The one-dimensional soft-Coulomb model of [He–H–He]⁺

Four electrons on a continuous line repel by w(r) = 1/√(r² + 0.5625), in atomic units. Fixed nuclei of charges 2, 1 and 2 at x = −1.5, 0 and 1.5 attract each with v(x) = −2/√((x + 1.5)² + 0.5625) − 1/√(x² + 0.5625) − 2/√((x − 1.5)² + 0.5625). E is the lowest singlet, and E′ the lowest triplet. Nuclear repulsion is not included.

Bounds, including those on v and orbital energies, are rounded outwards (lower ones down, upper ones up). Gaps come from the printed numbers.

Cutting the line at ±11 with Neumann conditions can only lower E, and v ≥ −0.461 outside. With one, two, three or four electrons out there, their repulsion dropped and the rest bounded as below, the energy is at least −8.370 − 0.461 = −8.831, −6.410 − 2 × 0.461 = −7.332, −3.566 − 3 × 0.461 = −4.949 or −4 × 0.461 = −1.844. So a lower bound for |x| < 11 holds on the whole line, up to −8.831.

At the nuclei, v(0) = −2/√2.8125 − 4/3 − 2/√2.8125 = −3.718 and v(1.5) = −2/√9.5625 − 1/√2.8125 − 8/3 = −3.910. Inside the cuts, orbitals 1 to 6 have energies of at least −3.566, −3.120, −2.360, −1.663, −1.236, −0.922. Dropping w gives E ≥ −2 × 3.566 − 2 × 3.120 = −13.372.

A preliminary trial state gives E ≤ −9.69. Bazley's inequality w ≥ P[P(w + c)⁻¹P]⁻¹P − c holds for any projection P and shift c > 0. If P keeps the orbital products with energy under the cutoff −9.69 + 6c, all others stay at or above −9.69, and a finite matrix gives the bound. Projected singly, the pairs in the orbitals (1,1,2,2), even or odd under exchange, would trade means for harmonic means:
pair | number | ⟨w⟩ | 1/⟨1/(w + 0.1)⟩ − 0.1
(1,1) even | 1 | 0.816 | 0.692
(1,2) odd | 3 | 0.704 − 0.218 ≈ 0.486 | 0.435
(1,2) even | 1 | 0.704 + 0.218 ≈ 0.922 | 0.817
(2,2) even | 1 | 0.701 | 0.526
First order is about −13.372 + 0.816 + 3 × 0.486 + 0.922 + 0.701 ≈ −9.475. The cutoff −9.09 keeps 88 singlets and gives −9.727. The best trial state's main configurations in the first eight orbitals have these uncertified weights.
orbitals | energy | in that matrix's lowest state | in the best trial state
(1,1,2,2) | −2 × 3.566 − 2 × 3.120 = −13.372 | 0.8541 | 0.8483
(1,2,2,3) | −3.566 − 2 × 3.120 − 2.360 = −12.166 | 0.0764 | 0.0758
(1,1,2,4) | −2 × 3.566 − 3.120 − 1.663 = −11.915 | 0.0593 | 0.0624
(1,1,3,3) | −2 × 3.566 − 2 × 2.360 = −11.852 | 0.0052 | 0.0060
(1,2,2,5) | −3.566 − 2 × 3.120 − 1.236 = −11.042 | 0.0019 | 0.0022
(1,2,3,4) | −3.566 − 3.120 − 2.360 − 1.663 = −10.709 | 0.0005 | 0.0006
(1,2,3,6) | −3.566 − 3.120 − 2.360 − 0.922 = −9.968 | 0.0003 | 0.0005
all others | – | 0.0023 | 0.0042

Rayleigh–Ritz with walls at ±11 gives upper bounds, and gaps are relative to w's effect, 3.67.
c | cutoff | Neumann states | lower | upper | gap | time
0.1 | −9.09 | 88 | −9.727 | −9.694 | 0.90% | 80 ms
0.3 | −7.89 | 245 | −9.712 | −9.697 | 0.41% | 0.11 s
0.7 | −5.49 | 1220 | −9.7033 | −9.6992 | 0.11% | 1.0 s
So −9.7033 ≤ E ≤ −9.6992. Removing electrons in turn (the least spin is lowest, by Lieb–Mattis) leaves [He–H–He]²⁺ in [−8.3678, −8.3660], costing 1.3314 to 1.3373, then [He–H–He]³⁺ in [−6.40936, −6.40935], costing 1.95664 to 1.95845, then [He–H–He]⁴⁺ in [−3.56509, −3.56508], costing 2.84426 to 2.84428.

The same method encloses the other state.
state | bound without w (inside the cuts) | main orbitals and weight | lower | upper | minus E
lowest triplet | −12.612 | (1,1,2,3), 80% | −9.1511 | −9.1441 | [0.5481, 0.5592]

Moving the three nuclei gives:
spacings | nuclear repulsion | that plus E | E′ − E
0.5, 0.5 | 4w(0.5) + 4w(1) = 7.6376 | [−4.0867, −4.0793] | [0.4839, 0.5033]
1, 1 | 4w(1) + 4w(2) = 5.0727 | [−5.6083, −5.5990] | [0.5646, 0.5920]
1.5, 1.5 | 4w(1.5) + 4w(3) = 3.67866 | [−6.0247, −6.0205] | [0.5481, 0.5592]
2, 2 | 4w(2) + 4w(4) = 2.8555 | [−6.077, −6.064] | [0.455, 0.481]
3, 3 | 4w(3) + 4w(6) = 1.9550 | [−5.944, −5.929] | [0.273, 0.306]
So along this path the total has a local minimum between (1.5, 1.5) and (3, 3).